Is there a bond in the 6hγ state of an electron and the charges 1 and 0.5?

An electron in ℝ³ has H = −½Δ − 1/r_A − 0.5/r_B in atomic units, with A and B fixed R apart. In ξ = (r_A+r_B)/R and η = (r_B−r_A)/R, the level that becomes 6h in the united atom, 6hγ, has axial angular momentum m = 4, no node in ξ and one node in η. With its energy E(R), does W = E + 0.5/R have a well, or dip under its limit at infinite R?

Bounds are rounded outwards (lower ones down, upper ones up), with the well's depth rounded down and distances after "good to" up. The percentage comes from the printed numbers.

5gγ and 6hγ never cross, so at large R they end at −1/50 (n = 5 on A) and −1/72 (n = 6 on A), 6hγ with parabolic numbers n₁ = 0, n₂ = 1. There W ≈ −1/72 − 9/(2R²) + 261/R³ (uncertified), which attracts at long range through the n = 6 state's dipole in the field of charge 0.5.

With E = −2p²/R², 2r_Ar_B(H−E) is the sum of X = −∂(ξ²−1)∂ + 16/(ξ²−1) + p²(ξ²−1) − 1.5Rξ on ξ > 1 and Y = −∂(1−η²)∂ + 16/(1−η²) + p²(1−η²) − 0.5Rη on |η| < 1. X's lowest eigenvalue α and Y's second β grow with p and cancel at the level, so 6hγ lies above a trial energy exactly when α + β > 0 there. On Laguerre and Legendre series, X and Y are diagonal plus a sum of squares. Dropping the squares beyond a cut gives exact floors under α and β, and zeroing the coefficients beyond it gives ceilings.
An uncertified scan of the curve suggests three distances, and their energies the trial value W = −0.01419, where p² = 0.25R + 0.007095R²:
R = 60, p² ≈ 40.542: α ≥ −59.21 and β ≥ 59.26, so α + β ≥ 0.05.
R = 70, p² ≈ 52.266: α ≤ −66.57 and β ≤ 66.55, so α + β ≤ −0.02.
R = 80, p² ≈ 65.408: α ≥ −73.76 and β ≥ 73.84, so α + β ≥ 0.08.
So W is under −0.01419 at 70 but above it at 60 and 80, and has a minimum between. Shorter cuts at N Laguerre and L Legendre terms show how many that takes:
N | L | W(60) ≥ | W(70) ≤ | W(80) ≥ | well? | time
2 | 3 | −0.032279 | −0.012286 | −0.041250 | undecided | 6 ms
2 | 5 | −0.017340 | −0.013634 | −0.023095 | undecided | 6 ms
2 | 7 | −0.014875 | −0.014103 | −0.016961 | undecided | 8 ms
2 | 9 | −0.014464 | −0.014153 | −0.014511 | undecided | 7 ms
3 | 11 | −0.014181 | −0.014196 | −0.014179 | yes | 7 ms
4 | 13 | −0.014176 | −0.014197 | −0.014174 | yes | 9 ms

Closer triples narrow it. W(68) is at least 5.5×10⁻⁷ under W(66) and 1.5×10⁻⁶ under W(70). W(67.4) is at least 1.6×10⁻⁸ under W(67.2) and 6.7×10⁻⁹ under W(67.6). So a minimum lies within 0.2 of 67.4, where W ≤ −0.014199.

Here are more enclosures along 6hγ. The kinetic energy T, and W's slope, which the virial theorem gives as −(W+T)/R from unrounded values, are uncertified.
R | E | W + 1/72 | T | slope
40 | [−0.025715, −0.025714] | [0.000673, 0.000675] | 0.0183 | −0.00013
54 | [−0.023352, −0.023351] | [−0.000204, −0.000202] | 0.0153 | −2.2×10⁻⁵
68 | [−0.021553, −0.021552] | [−0.000312, −0.000310] | 0.0142 | 3×10⁻⁷
84 | [−0.020114, −0.020113] | [−0.000273, −0.000271] | 0.0139 | 3.1×10⁻⁶
110 | [−0.018634, −0.018633] | [−0.000200, −0.000198] | 0.0138 | 2.4×10⁻⁶
170 | [−0.016936, −0.016935] | [−0.000106, −0.000104] | 0.0138 | 9.8×10⁻⁷
250 | [−0.015945, −0.015944] | [−0.000057, −0.000055] | 0.0138 | 3.9×10⁻⁷

To cover the gaps between these points, note that the product RE falls as R grows, with slope −T. So a floor under E at R keeps W ≥ −0.0145 inwards as far as (RE + 0.5)/(−0.0145):
E(250) ≥ −0.01595 gives RW ≥ −3.4875, good to 240.6.
E(240.6) ≥ −0.01603 gives RW ≥ −3.356818, good to 231.6.
E(231.6) ≥ −0.01612 gives RW ≥ −3.233392, good to 223.
E(223) ≥ −0.0162 gives RW ≥ −3.1126, good to 214.7.
E(214.7) ≥ −0.0163 gives RW ≥ −2.99961, good to 206.9.
E(206.9) ≥ −0.01639 gives RW ≥ −2.891091, good to 199.4.
E(199.4) ≥ −0.01648 gives RW ≥ −2.786112, good to 192.2.
E(192.2) ≥ −0.01658 gives RW ≥ −2.686676, good to 185.3.
E(185.3) ≥ −0.01668 gives RW ≥ −2.590804, good to 178.7.
E(178.7) ≥ −0.01679 gives RW ≥ −2.500373, good to 172.5.
In all, 68 steps reach 0, the shortest 1.2 long at R = 62.5. W ≥ −0.01425 takes 198 steps (1.2 s). W ≥ −0.014207 takes 505 steps (3.6 s).

So the least W for R ≤ 250 is in [−0.014207, −0.014199], a gap of 2.6% of the depth 0.000310 that comes next. 6hγ is bound by at least 0.000310 hartree (0.0084 eV) against −1/72. Multiplying both charges by t, at R/t, multiplies E by t² and the repulsion by t³, so it stays bound for t < 1 + 0.000310×67.4/0.5, which is at least 1.041.